Raising a lower bound with T1 and T2 operators, a few at a time: 4 electrons in 6 orbitals of dimethylzinc with its C1–Zn and Zn–C3 bonds stretched to 3.90 Å

Dimethylzinc (C₂H₆Zn, SMILES C[Zn]C, with its heavy atoms numbered from the left), with its C1–Zn and Zn–C3 bonds stretched from 2.04 to 3.90 Å. Its heavy atoms lie along y. We keep 4 electrons in 6 localized RHF/def2-SVP orbitals, and freeze the other 44. Filled in the mean field: 1 = s(Zn), 2 = sp(C1) − sp(C3). Empty: 3 = σ*(C1–Zn–C3), 4 = px(Zn), 5 = pz(Zn), 6 = py(Zn).

Let a_p and b_p remove an up and a down electron from orbital p, and E_pq = a_p†a_q + b_p†b_q. Then H = Σ h_pq E_pq + ½ Σ (pq|rs) (E_pq E_rs − δ_qr E_ps) is defined by these rounded integrals, with h_pq = h_qp and (pq|rs) = (qp|rs) = (rs|pq). Any others are set to zero. That can drop small repulsion integrals, apart from their mean field, which we add to h. With that and the rounding, this H is only a model of the active space. Energies are in millihartree.
h11 = −878, h22 = −802, h33 = −781, h44 = −653, h55 = −653, h66 = −659, h13 = 21, h26 = 3
(11|11) = 253, (11|22) = 187, (11|33) = 204, (11|44) = 280, (11|55) = 280, (11|66) = 268, (22|22) = 276, (22|33) = 277, (22|44) = 156, (22|55) = 156, (22|66) = 198, (33|33) = 289, (33|44) = 183, (33|55) = 183, (33|66) = 215, (44|44) = 360, (44|55) = 315, (44|66) = 286, (55|55) = 360, (55|66) = 286, (66|66) = 305
(12|12) = 57, (13|13) = 56, (14|14) = 55, (15|15) = 55, (16|16) = 50, (23|23) = 167, (26|26) = 33, (34|34) = 17, (35|35) = 17, (36|36) = 50, (45|45) = 22, (46|46) = 19, (56|56) = 19
(11|13) = −39, (11|26) = 25, (22|13) = 54, (22|26) = −38, (33|13) = 45, (33|26) = −39, (44|13) = −74, (44|26) = 42, (55|13) = −74, (55|26) = 42, (66|13) = −42, (66|26) = 32
(12|16) = 14, (12|23) = 90, (12|36) = −49, (13|26) = −38, (14|34) = −31, (15|35) = −31, (16|23) = −12, (16|36) = −17, (23|36) = −78, (24|46) = 5, (25|56) = 5

E₀ is the lowest energy of this finite-basis H for 4 electrons with total spin 0. ⟨H⟩ is linear in the moments γ_pq = ⟨E_pq⟩ and Γ(pq|rs) = ⟨E_pq E_rs⟩ − δ_qr γ_ps, the spin-free one- and two-electron reduced density matrices (RDMs). As H is real, we can take the state to be real, with γ_pq = γ_qp and Γ(pq|rs) = Γ(rs|pq) = Γ(qp|sr). Minimizing ⟨H⟩ over all values of the moments that meet a chosen set of necessary conditions is a semidefinite program, and gives a lower bound (the variational 2-RDM method, or bootstrap).

Our operators are the excitations E_pq, the triplet excitations M_pq = √6 b_p†a_q, the singlet pairs S_pq = b_q a_p + b_p a_q, the triplet pairs T_pq = √6 a_q a_p, the hole pairs S† and T†, and c_p = √2 a_p and c†. The square roots only clear fractions. Averaging a state over all directions of its spin leaves γ and Γ unchanged, so we always do so, for trial states too. Then γ and Γ determine the averages of our operators' products, through ⟨a_p†a_q⟩ = γ_pq/2, ⟨a_p†b_r†b_s a_q⟩ = [2Γ(pq|rs) + Γ(ps|rq)]/6 and ⟨a_p†a_r†a_s a_q⟩ = [Γ(pq|rs) − Γ(ps|rq)]/6, and the same with a and b exchanged.

The N-representability conditions that we impose are:
- Sum rules, two for the number of electrons and one for the total spin: Σ γ_pp = 4, Σ_r Γ(pq|rr) = 3γ_pq and Σ_r Γ(pr|rq) = 0.
- The square O†O has ⟨O†O⟩ ≥ 0 for every real combination O of the operators in a chosen basis, so that their moment matrix ⟨A†B⟩ is positive semidefinite. It has a block for each type of operator, and the constant 1 counts as type E. Complete blocks give the P (S, T), Q (S†, T†) and G (E, M) conditions.

For a cubic operator O, the three-body terms cancel in the anticommutator {O†, O} = O†O + OO†, which we take as its square. So ⟨{O†, O}⟩ ≥ 0 is one more condition on the same moments (Erdahl). Cubic operators in the basis get blocks of their own, with entries ⟨{A†, B}⟩. The blocks Ec and Ma hold the products E_pq c_r (spin 1/2) and M_pq a_r (spin 3/2), and if complete they give the T2 condition. Sc and Ta hold S_pq c_r (spin 1/2) and T_pq a_r (spin 3/2), and give T1. Not all are independent, as S_pq c_r + S_qr c_p + S_rp c_q = 0. As in the T2′ condition, block Ec can also take linear operators L′ and L″, through ⟨(O + L′)†(O + L′) + (O + L″)(O + L″)†⟩ ≥ 0. We still write this as ⟨{O†, O}⟩, counting L′ and L″ among O's terms and marking them, as in c1′ and c1″.

This H is small enough to diagonalize, so we do that first. To make a trial state, we take the main kets of the exact lowest state, and optimize and round their amplitudes. This trial state, which we don't normalize, gives an upper bound. In its kets, pq creates the singlet pair a_p†b_q† + a_q†b_p†, and pp creates a_p†b_p†.
ψ = 500|11 22⟩ − 471|11 33⟩ − 144|13 22⟩ − 87|11 26⟩ − 68|22 44⟩ − 68|22 55⟩ − 65|22 66⟩ + 58|13 26⟩ + 52|22 33⟩ + 46|33 44⟩ + 46|33 55⟩ + 43|33 66⟩ + 28|11 66⟩ + 28|13 44⟩ + 28|13 55⟩ + 18|11 44⟩ + 18|11 55⟩ + 15|26 44⟩ + 15|26 55⟩ + 9|13 66⟩ + 7|16 23⟩ − 3|44 66⟩ − 3|55 66⟩
Its energy is U ≈ −2382.895, and its correlation energy, counted from its first ket, is 186. The orbitals hold 1.82, 1.13, 0.91, 0.03, 0.03 and 0.07 electrons, each rounded separately. By the gap we mean U minus the lower bound, and by a gain or loss a rise or fall of the lower bound. We also use E₀ to judge our progress and decide when to stop.

We start with every linear and quadratic operator in the basis. The bound is then −2383.773.

At each step we look for single operators or small groups that would rule out the current minimizer, and shortlist them, mainly by cheap estimates that use ψ. We try each candidate by solving again, and keep the one that raises the bound most per operator. Those that we show or work through are picked afterwards: the winner, and a sample that favours large gains and violations. Choices are made before rounding, and ties or very near ties are broken arbitrarily. Gains, losses and computed bounds follow from the rounded gaps, so a very small gain or loss shows as zero. Moments, matrix entries, weights and other diagnostics are each rounded from unrounded values, so they can disagree in the last digits, or show as zero when small. Numbers are computed in floating point unless they are called proved. Proved bounds are rounded outwards, and the windows between them come from the printed numbers, as do percentages. By the minimizer we mean the optimal moments, taken near their analytic centre if they aren't unique.

The dual solution is a certificate: it writes ⟨H⟩ as the bound plus nonnegative terms, such as weighted squares. A term's slack is its value in ψ, so the slacks add up to the gap and show where the bound, or ψ, falls short. In a tight certificate, an operator's square can therefore have a large weight only if the operator nearly annihilates ψ. A certificate's split into squares isn't unique, so squares that we quote in different places can come from different splits. If a square averages to −v at the minimizer, forcing it up to zero should raise the bound by about kv²/2, where k is its stiffness. A new operator often gains more than that, since it allows other squares too. One extra solve gives the stiffness of every square: 1/k = gᵀ(∇²Φ)⁻¹g, where g is the gradient of that average with respect to the independent moments, and Φ = −μ Σ log det is the interior-point solver's barrier, summed over the blocks and scalar inequalities, at the central path's point with μ = gap/200.

Step 1. The gap is 0.878. We try 13 candidates, and show 6.
add | lowest eigenvector of the enlarged matrix | eigenvalue −v | eigenvector's square in ψ | k | kv²/2 | gain
E11c2, E13c2, E13c6, E63c3, c2″ | 0.8 E13c2 − 0.5 c2″ + 0.2 E11c2 − 0.2 E13c6 + … | −0.0078 | 0.012 | 730 | 0.022 | 0.018
M11a2, M13a6, M31a2, M32a3, M61a3 | 0.7 M32a3 + 0.6 M11a2 − 0.4 M31a2 − 0.1 M13a6 + … | −0.041 | 0.010 | 120 | 0.10 | 0.077
M12a6, M22a3, M23a6, M62a3, M63a6 | 0.7 M22a3 + 0.5 M63a6 − 0.5 M62a3 + 0.2 M23a6 + … | −0.037 | 0.0054 | 670 | 0.46 | 0.265
M22a3, M23a6, M62a3 | 0.9 M22a3 − 0.4 M62a3 + 0.2 M23a6 | −0.017 | 0.0083 | 1300 | 0.19 | 0.080
M41a4 | M41a4 | −0.0016 | 0 | 6700 | 0.009 | 0.009
S11c2, S12c3, S13c2, S22c6, S33c2 | 0.7 S13c2 − 0.6 S12c3 + 0.3 S33c2 + 0.2 S11c2 + … | −0.029 | 0.013 | 240 | 0.10 | 0.080
We keep M12a6, M22a3, M23a6, M62a3 and M63a6. To see why M63a6 and M23a6 go together, note that (M63a6)†|11 26⟩ = (M23a6)†|11 22⟩. These kets have amplitudes −87 and 500 in ψ, so they cancel in the adjoint of M63a6 + 0.17 M23a6. Its square averages to 0.034 in ψ, against 0.14 for M63a6 alone. The new certificate has M23a6 in the square of M63a6 − 0.39 M62a3 + 0.22 M23a6 + 0.17 M22a3 + …, with weight 15, and its cross terms with M23a6 supply −15 of the coefficient −78 of Γ(26|33) in ⟨H⟩.

Step 2. The gap is 0.613. We try 22 candidates, and show 7.
Slack in each block or other part of the certificate, leaving out any that rounds to zero: E 0.19, M 0.12, S 0.05, S† 0.21, Ma 0.04.
(a) The minimizer has Γ(13|31) = −0.656 (−0.681 in ψ; coefficient 56 in ⟨H⟩, counting every term with this moment) and γ33 = 0.895 (0.911 in ψ). For A = M31a3, B = M63a6 and C = M22a3,
⟨{A†, A}⟩ = 3γ33 − Γ(11|33) − 2Γ(13|31) − 3Γ(33|33) = 0.004
⟨{A†, B}⟩ = Γ(13|66) + 2Γ(16|63) = −0.007, ⟨{B†, B}⟩ = 3γ66 − Γ(33|66) − 2Γ(36|63) − 3Γ(66|66) = 0.143
⟨{A†, C}⟩ = −2Γ(12|23) − Γ(13|22) = 0.007, ⟨{B†, C}⟩ = Γ(22|66) + 2Γ(26|62) = 0.147, ⟨{C†, C}⟩ = 3γ22 − 3Γ(22|22) − Γ(22|33) − 2Γ(23|32) = 0.152
So O = A + 0.9B − 0.8C has ⟨{O†, O}⟩ = −0.018, against 0.0006 in ψ.
Adding M31a3 would give the enlarged matrix the lowest eigenvalue −0.012, whose eigenvector's square has stiffness 3200, which suggests a gain of 0.23. It gains 0.187.
(b) The minimizer has Γ(23|63) = 0.145 (0.149 in ψ; coefficient −156 in ⟨H⟩) and Γ(33|66) = 0.039 (0.035 in ψ). For A = M63a6, B = M23a6, C = M62a3 and D = M32a6,
⟨{A†, A}⟩ = 3γ66 − Γ(33|66) − 2Γ(36|63) − 3Γ(66|66) = 0.1434
⟨{A†, B}⟩ = 3γ26 − Γ(23|36) − 2Γ(26|33) − 3Γ(26|66) = −0.5608, ⟨{B†, B}⟩ = 3γ22 − 2Γ(22|33) − 2Γ(22|66) − Γ(23|32) − Γ(26|62) + Γ(33|66) − Γ(36|63) = 3.0271
⟨{A†, C}⟩ = Γ(23|36) − Γ(26|33) + 3Γ(26|66) = 0.0612, ⟨{B†, C}⟩ = 3Γ(26|26) = 0.1367, ⟨{C†, C}⟩ = 3γ66 + Γ(22|33) − 2Γ(22|66) − Γ(23|32) − Γ(26|62) − 2Γ(33|66) − Γ(36|63) = 0.238
⟨{A†, D}⟩ = −3Γ(23|63) = −0.4355, ⟨{B†, D}⟩ = −3Γ(23|23) = 2.6073, ⟨{C†, D}⟩ = −3Γ(36|36) = 0.1457, ⟨{D†, D}⟩ = 3γ33 − 2Γ(22|33) + Γ(22|66) − Γ(23|32) − Γ(26|62) − 2Γ(33|66) − Γ(36|63) = 2.401
So O = A + 0.4B − 0.34C − 0.24D has ⟨{O†, O}⟩ = −0.0017, against 0.0057 in ψ.
Adding M32a6 would give eigenvalue −0.0025 and stiffness 190, so we expect 0.001. It gains 0.002.
Gains from other candidates: M11a6, M31a2 and M32a3 → 0.050; M21a2 → 0.047; M31a2, M32a3 and M33a6 → 0.037; M53a5 → 0.001; M62a6 → 0.012.
We keep M31a3, which takes two electrons from s(Zn) and σ*(C1–Zn–C3) and puts one into σ*(C1–Zn–C3).

Step 3. The gap is 0.426. We try 15 candidates, and show 5.
Terms with most slack, taking at most one from each block: the square of E23 − 0.75 E36 + 0.65 E12 + 0.64 E32 + … with weight 61 has 0.08; the square of M16 − 0.39 M36 + 0.23 M12 − 0.11 M61 + … with weight 36 has 0.06; the square of M63a6 + 0.9 M22a3 − 0.88 M31a3 − 0.64 M62a3 + … with weight 6.3 has 0.05.
(a) The minimizer has Γ(13|33) = 0.002 (−0.016 in ψ; coefficient 90 in ⟨H⟩) and Γ(13|31) = −0.662 (−0.681 in ψ; coefficient 56 in ⟨H⟩). For A = M11a3, B = M31a3 and C = M12a6,
⟨{A†, A}⟩ = 3γ11 − 3Γ(11|11) − Γ(11|33) − 2Γ(13|31) = −0.0001
⟨{A†, B}⟩ = 3γ13 − 3Γ(11|13) − 3Γ(13|33) = −0.0016, ⟨{B†, B}⟩ = 3γ33 − Γ(11|33) − 2Γ(13|31) − 3Γ(33|33) = 0.0014
⟨{A†, C}⟩ = Γ(12|36) − Γ(16|32) = 0.036, ⟨{B†, C}⟩ = 0, ⟨{C†, C}⟩ = 3γ11 − 2Γ(11|22) − 2Γ(11|66) − Γ(12|21) − Γ(16|61) + Γ(22|66) − Γ(26|62) = 2.36
So O = A + 0.5B − 0.02C has ⟨{O†, O}⟩ = −0.0018, against 0.00067 in ψ.
Adding M11a3 would give eigenvalue −0.0036 and stiffness 3400, so we expect 0.022. It gains 0.059.
(b) The minimizer has Γ(24|42) = −0.011 (−0.017 in ψ; coefficient 0 in ⟨H⟩). For A = M42a4,
⟨{A†, A}⟩ = 3γ44 − Γ(22|44) − 2Γ(24|42) − 3Γ(44|44) = −0.0016
So O = A has ⟨{O†, O}⟩ = −0.0016, against 0 in ψ.
Adding M42a4 would give eigenvalue −0.0016 and stiffness 5500, so we expect 0.007. It gains 0.005.
(c) The minimizer has Γ(13|31) = −0.662 (−0.681 in ψ; coefficient 56 in ⟨H⟩) and γ33 = 0.901 (0.911 in ψ). For A = M31a3, B = M62a3, C = M61a2 and D = M23a6,
⟨{A†, A}⟩ = 3γ33 − Γ(11|33) − 2Γ(13|31) − 3Γ(33|33) = 0.0014
⟨{A†, B}⟩ = −2Γ(12|63) − Γ(13|62) = 0.0010, ⟨{B†, B}⟩ = 3γ66 + Γ(22|33) − 2Γ(22|66) − Γ(23|32) − Γ(26|62) − 2Γ(33|66) − Γ(36|63) = 0.2432
⟨{A†, C}⟩ = −2Γ(23|36) − Γ(26|33) = 0.0108, ⟨{B†, C}⟩ = Γ(12|23) − Γ(13|22) + 2Γ(13|66) + Γ(16|63) = 0.8377, ⟨{C†, C}⟩ = 3γ66 + Γ(11|22) − 2Γ(11|66) − Γ(12|21) − Γ(16|61) − 2Γ(22|66) − Γ(26|62) = 2.955
⟨{A†, D}⟩ = Γ(13|26) + 2Γ(16|23) = 0.042, ⟨{B†, D}⟩ = 3Γ(26|26) = 0.127, ⟨{C†, D}⟩ = 0, ⟨{D†, D}⟩ = 3γ22 − 2Γ(22|33) − 2Γ(22|66) − Γ(23|32) − Γ(26|62) + Γ(33|66) − Γ(36|63) = 3.01
So O = A + B − 0.3C − 0.06D has ⟨{O†, O}⟩ = −0.0060, against 0.0025 in ψ.
Adding M61a2 would give eigenvalue −0.0041 and stiffness 1700, so we expect 0.014. It gains 0.021.
Gains from other candidates: M41a4 → 0.001; M53a5 → 0.009.
We keep M11a3, which takes two electrons from s(Zn) and σ*(C1–Zn–C3) and puts one into s(Zn).

Step 4. The gap is 0.367. We try 12 candidates, and show 4.
(a) The minimizer has Γ(13|31) = −0.660 (−0.681 in ψ; coefficient 56 in ⟨H⟩). For A = M11a3, B = M62a3 and C = M61a2,
⟨{A†, A}⟩ = 3γ11 − 3Γ(11|11) − Γ(11|33) − 2Γ(13|31) = 0.0020
⟨{A†, B}⟩ = −Γ(11|26) − 2Γ(12|61) = −0.0043, ⟨{B†, B}⟩ = 3γ66 + Γ(22|33) − 2Γ(22|66) − Γ(23|32) − Γ(26|62) − 2Γ(33|66) − Γ(36|63) = 0.2474
⟨{A†, C}⟩ = −Γ(13|26) − 2Γ(16|23) = −0.032, ⟨{B†, C}⟩ = Γ(12|23) − Γ(13|22) + 2Γ(13|66) + Γ(16|63) = 0.846, ⟨{C†, C}⟩ = 3γ66 + Γ(11|22) − 2Γ(11|66) − Γ(12|21) − Γ(16|61) − 2Γ(22|66) − Γ(26|62) = 2.935
So O = A − 0.8B + 0.25C has ⟨{O†, O}⟩ = −0.0037, against 0.0050 in ψ.
Adding M61a2 would give eigenvalue −0.0064 and stiffness 620, so we expect 0.013. It gains 0.018.
(b) The minimizer has Γ(11|22) = 2.02 (1.98 in ψ) and Γ(22|22) = 1.087 (1.083 in ψ). For A = M21a2, B = M62a3, C = M32a6 and D = M23a6,
⟨{A†, A}⟩ = 3γ22 − Γ(11|22) − 2Γ(12|21) − 3Γ(22|22) = 0.14575
⟨{A†, B}⟩ = Γ(12|63) + 2Γ(13|62) = 0.17278, ⟨{B†, B}⟩ = 3γ66 + Γ(22|33) − 2Γ(22|66) − Γ(23|32) − Γ(26|62) − 2Γ(33|66) − Γ(36|63) = 0.2474
⟨{A†, C}⟩ = Γ(12|36) + 2Γ(16|32) = 0.3214, ⟨{B†, C}⟩ = −3Γ(36|36) = 0.1454, ⟨{C†, C}⟩ = 3γ33 − 2Γ(22|33) + Γ(22|66) − Γ(23|32) − Γ(26|62) − 2Γ(33|66) − Γ(36|63) = 2.428
⟨{A†, D}⟩ = Γ(13|26) − Γ(16|23) = 0.2865, ⟨{B†, D}⟩ = 3Γ(26|26) = 0.1290, ⟨{C†, D}⟩ = −3Γ(23|23) = 2.578, ⟨{D†, D}⟩ = 3γ22 − 2Γ(22|33) − 2Γ(22|66) − Γ(23|32) − Γ(26|62) + Γ(33|66) − Γ(36|63) = 2.996
So O = A − 0.6B − 0.25C + 0.15D has ⟨{O†, O}⟩ = −0.0011, against 0.011 in ψ.
Adding M21a2 and M32a6 would give eigenvalue −0.0075 and stiffness 750, so we expect 0.021. They gain 0.105, and separately they gain 0.043 and 0.001.
Gains from other candidates: M21a2 → 0.043; M61a6 → 0.043.
We keep M21a2 and M32a6. Note that (M32a6)†|11 33⟩ = −(M23a6)†|11 22⟩. These kets have amplitudes −471 and 500 in ψ, so they cancel in the adjoint of M32a6 − 0.94 M23a6. Its square averages to 0.22 in ψ, against 2.4 for M32a6 alone. The new certificate has M32a6 in the square of M31a3 − 0.92 M21a2 + 0.56 M32a6 − 0.42 M23a6 + …, with weight 10.

Step 5. The gap is 0.262. We try 9 candidates, and show 6.
Slack by part: E 0.077, M 0.020, S 0.067, S† 0.010, T 0.027, Ma 0.061.
add | eigenvector | −v | in ψ | k | kv²/2 | gain
M11a2, M12a3, M32a3 | 0.7 M11a2 − 0.7 M32a3 − 0.06 M12a3 | −0.00030 | 0.00021 | 41000 | 0.002 | 0.002
M21a6 | 0.6 M22a3 + 0.4 M32a6 − 0.4 M31a3 − 0.2 M21a6 + … | −0.0021 | 0.00029 | 23000 | 0.051 | 0.049
M21a6, M61a2 | 0.7 M22a3 + 0.4 M63a6 + 0.3 M21a2 − 0.2 M11a3 + … | −0.0034 | 0.00043 | 6000 | 0.035 | 0.100
M21a6, M61a2, M61a6 | 0.6 M22a3 + 0.5 M63a6 − 0.4 M61a6 − 0.3 M61a2 + … | −0.0041 | 0.0014 | 3100 | 0.026 | 0.100
M61a2 | 0.6 M31a3 + 0.5 M22a3 + 0.4 M63a6 − 0.2 M61a2 + … | −0.0020 | 0.0010 | 4000 | 0.008 | 0.018
M61a2, M61a6 | 0.5 M61a6 − 0.4 M63a6 − 0.4 M22a3 − 0.4 M31a3 + … | −0.0033 | 0.0019 | 2200 | 0.012 | 0.018
We keep M21a6 and M61a2.

Step 6. The gap is 0.162. We try 11 candidates, and show 4.
Terms with most slack: the square of M31a3 + M63a6 − 0.44 M22a3 − 0.27 M11a3 + … with weight 36 has 0.030; the square of E22 + 0.9 E33 + 0.6 E13 − 2.2 + … with weight 57 has 0.028.
add | eigenvector | −v | in ψ | k | kv²/2 | gain
M11a2, M12a3, M13a6, M31a2 | 0.7 M12a3 − 0.7 M11a2 + 0.2 M13a6 + 0.2 M31a2 | −0.0072 | 0.0085 | 1100 | 0.029 | 0.024
M11a2, M12a3, M32a3 | 0.7 M11a2 − 0.7 M32a3 − 0.06 M12a3 | −0.00045 | 0.00020 | 67000 | 0.007 | 0.005
M11a2, M31a2, M32a3 | 0.8 M11a2 − 0.7 M32a3 − 0.03 M31a2 | −0.00042 | 0.000092 | 81000 | 0.007 | 0.005
M12a3, M13a6, M31a2, M32a3, M61a3 | 0.7 M32a3 − 0.6 M12a3 − 0.2 M31a2 − 0.2 M13a6 + … | −0.012 | 0.0053 | 1000 | 0.072 | 0.074
We keep M12a3, M13a6, M31a2, M32a3 and M61a3. Note that M32a3|13 22⟩ = −M31a2|11 22⟩. These kets have amplitudes −144 and 500 in ψ, so they cancel in M32a3 − 0.29 M31a2. Its square averages to 0.052 in ψ, against 0.31 for M32a3 alone. The new certificate has M31a2 in the square of M32a3 − 0.9 M12a3 − 0.26 M13a6 − 0.21 M31a2 + …, with weight 9.3, and its cross terms with M31a2 supply 11 of the coefficient 56 of Γ(13|13) in ⟨H⟩.

Step 7. The gap is 0.088. We try 20 candidates, and show 8.
Terms with most slack: the square of S36 − 0.93 S23 − 0.47 S12 − 0.43 S16 with weight 54 has 0.015; the square of M32a3 − 0.9 M12a3 − 0.26 M13a6 − 0.21 M31a2 + … with weight 9.3 has 0.011; the square of E16 − 0.57 E36 + 0.49 E12 + 0.45 E23 + … with weight 64 has 0.009.
add | eigenvector | −v | in ψ | k | kv²/2 | gain
M11a6 | 0.7 M32a3 − 0.7 M12a3 − 0.2 M31a2 − 0.1 M11a6 + … | −0.00070 | 0.00037 | 87000 | 0.021 | 0.011
M11a6, M21a3 | 0.6 M21a3 − 0.6 M32a3 − 0.4 M31a2 + 0.3 M11a6 + … | −0.0022 | 0.0027 | 940 | 0.002 | 0.014
M11a6, M21a3, M31a6 | 0.6 M32a3 − 0.6 M21a3 − 0.5 M11a6 + 0.3 M31a2 + … | −0.0024 | 0.0024 | 1100 | 0.003 | 0.015
M21a3 | 0.7 M12a3 − 0.5 M32a3 + 0.3 M31a2 − 0.3 M21a3 + … | −0.00041 | 0.00074 | 5000 | <0.001 | 0.002
M33a6 | 0.7 M32a3 − 0.7 M12a3 − 0.2 M13a6 + 0.1 M33a6 + … | −0.00060 | 0.00033 | 170000 | 0.031 | 0.010
M41a4 | 0.7 M31a3 + 0.5 M41a4 + 0.4 M11a3 + 0.2 M63a6 + … | −0.00031 | 0.000082 | 4400 | <0.001 | 0.000
M51a5 | 0.7 M31a3 + 0.5 M51a5 + 0.4 M11a3 + 0.2 M63a6 + … | −0.00031 | 0.000082 | 4400 | <0.001 | 0.000
M62a6 | 0.9 M62a6 − 0.4 M32a3 + 0.2 M12a3 + 0.1 M31a2 + … | −0.0016 | 0.00032 | 9000 | 0.012 | 0.011
We keep M11a6, which takes two electrons from s(Zn) and py(Zn) and puts one into s(Zn).

Step 8. The gap is 0.077. We try 13 candidates, and show 8.
add | eigenvector | −v | in ψ | k | kv²/2 | gain
M21a3 | 0.7 M21a3 − 0.5 M32a3 − 0.4 M31a2 + 0.3 M11a6 + … | −0.0018 | 0.0033 | 680 | 0.001 | 0.003
M31a6 | 0.7 M12a3 − 0.6 M32a3 + 0.3 M11a6 − 0.1 M31a6 + … | −0.00010 | 0.00048 | 39000 | <0.001 | 0.001
M41a4 | 0.7 M31a3 + 0.5 M41a4 + 0.4 M11a3 + 0.2 M63a6 + … | −0.00037 | 0.000071 | 3700 | <0.001 | 0.001
M43a4 | M43a4 − 0.06 M31a3 − 0.05 M22a3 + 0.05 M11a3 + … | −0.00018 | 0.000002 | 4400 | <0.001 | 0.003
M52a5 | 0.6 M32a3 + 0.5 M52a5 − 0.5 M12a3 − 0.1 M31a2 + … | −0.00030 | 0.00018 | 12000 | 0.001 | 0.000
M53a5 | M53a5 − 0.06 M31a3 − 0.05 M22a3 + 0.05 M11a3 + … | −0.00018 | 0.000002 | 4400 | <0.001 | 0.003
M61a6 | 0.6 M61a6 − 0.4 M11a3 − 0.4 M31a3 + 0.3 M21a2 + … | −0.0010 | 0.00029 | 19000 | 0.010 | 0.011
M62a6 | 0.9 M62a6 − 0.4 M32a3 + 0.1 M12a3 + 0.1 M31a2 + … | −0.0015 | 0.00035 | 9000 | 0.010 | 0.010
We keep M61a6, which takes two electrons from s(Zn) and py(Zn) and puts one into py(Zn).

With 18 operators added, the bound is −2382.961 and the gap is 0.066. We stop here, because little is left to gain in this way.

To judge what completing one block would gain, we can add up kv²/2 over the negative eigenvectors that it would have at the last minimizer:
block | lowest eigenvalue | Σ kv²/2 | gain
Ec | −0.0045 | 0.038 | 0.043
Ma | −0.0030 | 0.007 | 0.014
Sc | −0.0032 | 0.004 | 0.006
Ta | 0 | 0 | 0.000
Completing every cubic block would leave a gap of 0.022.

To see which of the first 7 choices still matter, we take each out of the final basis in turn:
operators | gain when added | loss if removed now
M12a6, M22a3, M23a6, M62a3, M63a6 | 0.265 | 0.362
M31a3 | 0.187 | 0.034
M11a3 | 0.059 | 0.090
M21a2, M32a6 | 0.105 | 0.079
M21a6, M61a2 | 0.100 | 0.119
M12a3, M13a6, M31a2, M32a3, M61a3 | 0.074 | 0.096
M11a6 | 0.011 | 0.014

Call an orbital full if it holds over 1.5 electrons in ψ, empty if under 0.5, and otherwise half-full. This is what the bound loses when a whole class of operators is taken out of the basis, leaving aside the constant and any linear operators:
block | takes electrons from | puts them into | operators | loss
Ma | full, half-full | full | 1 | 0.090
Ma | empty, full | full | 1 | 0.014
Ma | half-full, half-full | full | 1 | 0.096
Ma | empty, half-full | full | 2 | 0.209
Ma | full, half-full | half-full | 3 | 0.477
Ma | empty, full | half-full | 1 | 0.057
Ma | half-full, half-full | half-full | 2 | 0.104
Ma | empty, half-full | half-full | 2 | 0.268
Ma | full, half-full | empty | 2 | 0.119
Ma | empty, full | empty | 1 | 0.011
Ma | half-full, half-full | empty | 1 | 0.174
Ma | empty, half-full | empty | 1 | 0.109

A cheaper search takes the candidate with the highest score per operator at each step, without trying the others. Let −v be the lowest eigenvalue that the candidate's block would have at the minimizer, and s the average in ψ of that eigenvector's square. To offset the factors √6, we divide the violations in blocks Ma and Ta by 1.5 before comparing them. From the same start, each score picks up to 16 operators, and stops sooner if it finds no candidate that fits. These are its picks, and the gap after each:
By the violation v: S11c2, S12c3, S13c2 and S22c6 → 0.854; S33c2 → 0.798; S66c2 → 0.752; S33c6 → 0.721; S11c6, S44c6 and S55c6 → 0.638; S13c6 → 0.583; S44c2 and S55c2 → 0.497; M21a3, M31a2 and M61a3 → 0.492.
By the relative violation v/(v + s): M41a4 → 0.869; M42a4 → 0.869; M43a4 → 0.850; M44a5 → 0.850; M44a6 → 0.846; M51a5 → 0.831; M52a5 → 0.831; M53a5 → 0.807; M55a6 → 0.801; M11a3 → 0.774; M31a3 → 0.750; M12a6, M22a3, M23a6 and M62a3 → 0.367; M61a2 → 0.349.
By their product v²/(v + s): M12a6, M22a3, M23a6 and M62a3 → 0.715; M31a3 → 0.572; M63a6 → 0.426; M11a3 and M61a2 → 0.349; M21a2 and M32a6 → 0.244; M21a6 → 0.162; M11a2, M12a3, M13a6 and M31a2 → 0.138; M21a3 → 0.096.
By the estimate kv²/2, capped at gap × v/(v + s): M12a6, M22a3, M23a6 and M62a3 → 0.715; M31a3 → 0.572; M63a6 → 0.426; M11a3 → 0.367; M21a2 → 0.324; M61a2 → 0.284; M21a6 → 0.234; M32a6 → 0.162; M11a2, M12a3, M13a6 and M31a2 → 0.138; M61a3 → 0.097.
The search above, which also tried larger groups, left 0.088 after 16 operators.

The sum-of-squares certificate for the conditions that we chose, rounded to rational numbers and verified in exact arithmetic, proves E₀ ≥ −2382.962. These are some of its main squares:
weight | operator | slack
32 | S22† + 0.86 S13† + 0.67 S33† − 0.45 S26† + … | 0.004
21 | E22 + 0.94 E33 + 0.55 E13 − 2.24 + … | 0.002
80 | M63a6 − 0.49 M11a3 − 0.23 M22a3 − 0.14 M61a6 + … | 0.005
28 | M21a2 − 0.82 M62a3 − 0.69 M11a3 − 0.67 M31a3 + … | 0.004
12 | M32a3 − 0.96 M12a3 − 0.22 M13a6 − 0.22 M31a2 + … | 0.003
8.0 | M62a3 + 0.86 M61a6 + 0.85 M22a3 + 0.85 M32a6 + … | 0.002
Note that (M12a3)†|11 26⟩ = (M13a6)†|11 22⟩. These kets have amplitudes −87 and 500 in ψ, so they cancel in the adjoint of M12a3 + 0.17 M13a6. Its square averages to 0.038 in ψ, against 0.12 for M12a3 alone.

With the trial state, we have proved −2382.962 ≤ E₀ ≤ −2382.895, a window of 0.067, or 0.036% of ψ's correlation energy. Our earlier diagonalization gave E₀ ≈ −2382.908, so the lower bound is off by 0.054 and the upper by 0.013.